Ground state of a quantum graph with three independent loops and eight Dirichlet ends

The wires are AB, AD, AG, BC, CE, CF, EH, FG, FI, GH, IJ, IK, IL, JK, AO, BO, EO, HO, JO, KO, LO, LO of length 1. On each, the Hamiltonian is −d²/dx². At an end marked O, ψ = 0. At the vertices A to L, ψ is continuous and its outgoing slopes add up to zero. Bound the lowest level λ₁.

Bounds are rounded outwards (lower ones down, upper ones up), and the tabulated energies are rounded up. Gaps come from the printed bounds.

The total length is 22, and cutting AD would isolate a part from O, so rearrangement onto an interval with one free end gives λ₁ ≥ π²/1936 ≥ 0.00509.

The torsion function w solves −w″ = 1. Its vertex values, named after the vertices, obey Σ(own − neighbour's)/ℓ = Σℓ/2, summed over a vertex's wires, of lengths ℓ:

4A − B − D − G = 2
−2A + 6B − 2C = 3
−2B + 6C − 2E − 2F = 3
−2A + 2D = 1
−2C + 6E − 2H = 3
−2C + 6F − 2G − 2I = 3
−2A − 2F + 6G − 2H = 3
−2E − 2G + 6H = 3
−F + 4I − J − K − L = 2
−2I + 6J − 2K = 3
−2I − 2J + 6K = 3
−2I + 6L = 3

So (A, B, C, D, E, F, G, H, I, J, K, L) = (1514, 1371, 1819, 1774, 1306, 2000, 1871, 1319, 1530, 1155, 1155, 770)/520.

wire | ℓ | w, with x from the first end | maximum | ∫w | ∫w²
AB | 1 | 757/260 + 9x/40 − x²/2 | 2.937 at x = 9/40 | 2.857 | 8.17
AD | 1 | 757/260 + x − x²/2 | 3.412 at D | 3.245 | 10.55
AG | 1 | 757/260 + 617x/520 − x²/2 | 3.598 at G | 3.338 | 11.18
BC | 1 | 1371/520 + 177x/130 − x²/2 | 3.498 at C | 3.151 | 9.99
CE | 1 | 1819/520 − 253x/520 − x²/2 | 3.498 at C | 3.088 | 9.62
CF | 1 | 1819/520 + 441x/520 − x²/2 | 3.858 at x = 441/520 | 3.755 | 14.11
EH | 1 | 653/260 + 21x/40 − x²/2 | 2.649 at x = 21/40 | 2.607 | 6.80
FG | 1 | 50/13 + 131x/520 − x²/2 | 3.878 at x = 131/520 | 3.805 | 14.49
FI | 1 | 50/13 − 21x/52 − x²/2 | 50/13 at F | 3.478 | 12.16
GH | 1 | 1871/520 − 73x/130 − x²/2 | 3.598 at G | 3.151 | 10.02
IJ | 1 | 153/52 − 23x/104 − x²/2 | 2.942 at I | 2.665 | 7.15
IK | 1 | 153/52 − 23x/104 − x²/2 | 2.942 at I | 2.665 | 7.15
IL | 1 | 153/52 − 25x/26 − x²/2 | 2.942 at I | 2.295 | 5.45
JK | 1 | 231/104 + x/2 − x²/2 | 61/26 at x = 1/2 | 2.304 | 5.31
AO | 1 | 757/260 − 627x/260 − x²/2 | 2.912 at A | 1.539 | 3.08
BO | 1 | 1371/520 − 1111x/520 − x²/2 | 2.637 at B | 1.402 | 2.55
EO | 1 | 653/260 − 523x/260 − x²/2 | 2.512 at E | 1.339 | 2.32
HO | 1 | 1319/520 − 1059x/520 − x²/2 | 2.537 at H | 1.352 | 2.36
JO | 1 | 231/104 − 179x/104 − x²/2 | 2.221 at J | 1.194 | 1.84
KO | 1 | 231/104 − 179x/104 − x²/2 | 2.221 at K | 1.194 | 1.84
LO | 1 | 77/52 − 51x/52 − x²/2 | 1.481 at L | 0.824 | 0.86
LO | 1 | 77/52 − 51x/52 − x²/2 | 1.481 at L | 0.824 | 0.86

For a positive function, the least value of −w″/w is a lower bound (Barta), so λ₁ ≥ 1/max w ≥ 0.2578. As a trial state, w gives λ₁ ≤ ∫w/∫w² ≈ 52.072/147.86, at most 0.3522.

Grounding one more vertex (ψ = 0 there) gives a lowest level of at most λ₂. The new torsion function peaks at 2.943 for A, 3.050 for B, 2.531 for C, 3.506 for D, 3.089 for E, 49/20 for F, 2.310 for G, 3.060 for H, 3.044 for I, 3.455 for J, 3.455 for K and 3.630 for L. With G grounded it has A = 3543/2512, B = 4349/2512, C = 717/314, D = 4799/2512, E = 4035/2512, F = 316/157, H = 2601/2512, I = 354/157, J = 1179/628, K = 1179/628, L = 393/314 and peaks on CF, so Barta gives λ₂ ≥ 0.432.

With more digits, the energy of w is 52.0718/147.864 ≈ 0.35216, and its variance is 22/147.864 − 0.35216² ≈ 0.02477. Temple's bound is 0.35216 − 0.02477/(0.432 − 0.35216), so λ₁ ≥ 0.0419, no better than Barta's 0.2578. Each further step solves −v″ = w and replaces w by v. The table gives its energy and variance, and Temple's bound both with λ₂ ≥ 0.432 and with λ₂ ≥ 0.693, which an exact count of levels proves.

step | upper | variance | lower, with 0.432 | with 0.693 | smaller gap/upper | time so far
1 | 0.352161 | 0.02477 | 0.0419 | 0.2794 | 21% | <1 ms
2 | 0.34413 | 0.000536 | 0.3380 | 0.3425 | 0.47% | 3 ms
3 | 0.34333 | 8.4×10⁻⁵ | 0.34238 | 0.34308 | 0.073% | 5 ms
4 | 0.343153 | 1.905×10⁻⁵ | 0.342938 | 0.343098 | 0.016% | 9 ms